24 spin-polarized electrons on Haldane's sphere at 2l = 31 with Coulomb repulsion in the n = 2 level

N = 24 spin-polarized electrons share the 32 orbitals of one Landau level on a sphere, a finite shell with l = 31/2. That is one flux quantum above the value 2l = (5/4) N of the conjugate Laughlin ν = 4/5 state. With n_m the number of pairs of angular momentum 2l − m (m odd), and Haldane's pseudopotentials V_m as coefficients,
H = 0.4118 n₁ + 0.3714 n₃ + 0.3131 n₅ + 0.2509 n₇ + 0.2197 n₉ + 0.1999 n₁₁ + 0.186 n₁₃ + 0.1758 n₁₅ + 0.168 n₁₇ + 0.162 n₁₉ + 0.1574 n₂₁ + 0.1539 n₂₃ + 0.1513 n₂₅ + 0.1495 n₂₇ + 0.1483 n₂₉ + 0.1479 n₃₁.
These are the rounded values for 1/r (in units of e²/εℓ) in the n = 2 Landau level, with r the chord in magnetic lengths ℓ and radius √(27/2). There is no neutralizing background. Bound the ground-state energy E.

Bounds are rounded outwards (lower ones down, upper ones up), and the certificate's constant down. Gaps come from the printed numbers, and the shares of the excess are rounded to sum to 100%.

The 16 numbers n_m ≥ 0 sum to 276. Spread evenly over the pair states they give 69.550, the mean energy of all 1.1×10⁷ states. The occupations 01111111111000001111111111111100 of the L_z orbitals give E ≤ 68.957. An unrestricted determinant (0.3 s) gives E ≤ 68.872. The best vector in 178,870 occupation states (130 s) gives E ≤ 68.807. Gaps to the best upper bound are given as shares of the 0.743 gained below that mean.

Minimizing ⟨H⟩ over mean n_m, under conditions that every state obeys, bounds E from below. The rank-k density multipole has the square G_k = 24 + 2 Σ R_k(m) n_m ≥ 0, where the 6j symbol in R_k(m) = 32(−1)^m{31/2 31/2 31−m; 31/2 31/2 k} makes it a polynomial in x = (31 − m)(32 − m)/511.5 − 1: R₁ = x, R₂ = (1023 x² + 2 x − 341)/680. The eight holes form h_m = n_m − (1/2) w_m ≥ 0 pairs in a channel of w_m states, so n₁ ≥ 61/2, n₃ ≥ 57/2, n₅ ≥ 53/2 and so on.
With G₁ alone, the minimum 59.573 has n₉ ≈ 222.28 and n₁₁ ≈ 53.72, where R₁ ≈ −0.011, −0.179 and G₁ = 0. Dually, with rounded multipliers, every V_m ≥ 0.2209 + 0.1178 R₁, and Σ R_k n_m ≥ −12, so E ≥ 276·0.2209 − 12·0.1178 ≥ 59.554.
With G₁ and G₂ alone, the minimum 66.345 has n₁ = 22.48, n₇ ≈ 190.22 and n₃₁ ≈ 63.30, where R₂ ≈ 0.508, −0.456, 1.000 and G₁ = G₂ = 0. Dually, again with rounded multipliers, every V_m ≥ 0.2499 + 0.1611 R₁ + 0.0591 R₂, so E ≥ 276·0.2499 − 12·0.2202 ≥ 66.330.
With G₁, …, G₃ alone, the minimum 66.894 has n₁ ≈ 54.21, n₉ ≈ 159.19, n₂₃ = 48 and n₂₅ ≈ 14.60, where R₃ ≈ 0.155, 0.011, −0.294, −0.554 and G₁ = G₂ = G₃ = 0.
With G₁, …, G₆ alone, the minimum 67.189 has n₁ ≈ 49.22, n₇ ≈ 75.34, n₉ ≈ 60.22, n₁₇ ≈ 60.87, n₁₉ ≈ 5.14 and n₃₁ ≈ 25.20, where R₆ ≈ −0.456, −0.106, −0.319, 0.213, −0.096, 1.000 and G₁ = G₂ = G₃ = G₅ = G₆ = 0.
Each row gives the bound, and the multipole that its minimum violates most, both from unrounded n_m.
conditions | E ≥ | gap | worst multipole | time
G_k, k ≤ 1 | 59.573 | 1243% | G₂ = −248 | <1 ms
G_k, k ≤ 2 | 66.345 | 331% | G₇ = −238 | <1 ms
G_k, k ≤ 3 | 66.894 | 257% | G₆ = −169 | 1 ms
G_k, k ≤ 4 | 66.894 | 257% | G₆ = −169 | 1 ms
G_k, k ≤ 5 | 66.894 | 257% | G₆ = −169 | 2 ms
G_k, k ≤ 6 | 67.189 | 218% | G₇ = −160 | 2 ms
G_k, k ≤ 8 | 68.318 | 66% | G₁₉ = −81 | 4 ms
G_k, k ≤ 10 | 68.318 | 66% | G₁₉ = −81 | 4 ms
G_k, k ≤ 12 | 68.434 | 50% | G₁₃ = −62 | 6 ms
G_k, k ≤ 16 | 68.485 | 43% | G₁₇ = −39 | 10 ms
G_k, k ≤ 20 | 68.501 | 41% | G₂₂ = −9.4 | 20 ms
G_k, k ≤ 28 | 68.503 | 41% | all ≥ 0 | 30 ms
all G_k, holes | 68.655 | 20% | all ≥ 0 | 30 ms
Onsager's choice, subtracting the potential's own multipole expansion, gives 67.602 (gap 162%).

A rounded certificate for the full linear program subtracts
0.07793 G₁ + 0.02957 G₂ + 0.00384 G₃ + 0.00065 G₅ + 0.00003 G₁₅ + 0.00107 G₂₀ + 0.00258 G₂₁ + 0.00159 G₂₂ + 0.02826 h₃ + 0.02191 h₅ + 0.00343 h₁₅ + 0.00141 h₁₇ + 0.00202 h₁₉ + 0.0006 h₂₁ + 0.00049 h₂₃
from H, leaving the constant −1.315460 and pair energies ≥ 0.253500. So E ≥ 276·0.253500 − 1.315460 ≥ 68.650. The best trial state's excess of 0.157 over that sits, by unrounded values, in G₃ (41%), G₂ (16%), G₂₁ (9%), h₁₅ (7%), G₂₂ (6%) and h₃ (5%), with the other 16% in smaller terms. The unrounded certificate, which isn't printed, proves the stronger 68.655.

For cubic O, O†O + OO† has no three-body part, so it constrains the n_m too. Its positivity for O = a†a†a† (T1: 42 blocks up to 5×5, 0.1 s) leaves the bound as it is. Adding O = a†a†a (T2: 46 blocks up to 16×16, 0.3 s) gives 68.714 (gap 13%). In all, 68.714 ≤ E ≤ 68.807, with the lower bound from the run with T2, whose own certificate isn't printed.

The mean n_m for m ≤ 19 at each optimum, and the structure factor from all the unrounded n_m (uncertified):
m | x | spread evenly | linear program | + T1, T2 | best trial
1 | 0.82 | 33.94 | 32.43 | 32.54 | 34.14
3 | 0.59 | 31.72 | 28.50 | 28.50 | 28.77
5 | 0.37 | 29.49 | 26.50 | 26.65 | 26.69
7 | 0.17 | 27.27 | 27.22 | 32.12 | 27.63
9 | −0.01 | 25.04 | 37.91 | 27.73 | 26.30
11 | −0.18 | 22.81 | 22.16 | 24.87 | 24.31
13 | −0.33 | 20.59 | 19.25 | 20.55 | 22.61
15 | −0.47 | 18.36 | 16.50 | 17.50 | 19.63
17 | −0.59 | 16.14 | 14.50 | 14.75 | 16.73
19 | −0.70 | 13.91 | 12.50 | 12.50 | 14.07
G_k/24 for k = 1, …, 12, linear program: 0, 0, 0, 1.22, 0, 0.05, 0.04, 0.77, 0.24, 0.15, 0.08, 0.64.
+ T1, T2: 0.00, 0.02, 0.13, 0.91, 0.17, 0.12, 0.16, 0.32, 0.40, 0.33, 0.26, 0.23.
Best trial: 0.00, 0.04, 0.69, 0.36, 0.15, 0.16, 0.19, 0.24, 0.28, 0.29, 0.26, 0.28.

Adding ⟨H⟩ ≤ 68.807 and extremizing each quantity proves that every ground state has 30.54 ≤ ⟨n₁⟩ ≤ 34.92, 28.50 ≤ ⟨n₃⟩ ≤ 32.13, 0.44 ≤ ⟨G₃⟩ ≤ 20.81 and G₁ ≤ 1.21. As L(L + 1) = 255.75 G₁, its angular momentum is L ≤ 17, out of a possible 96.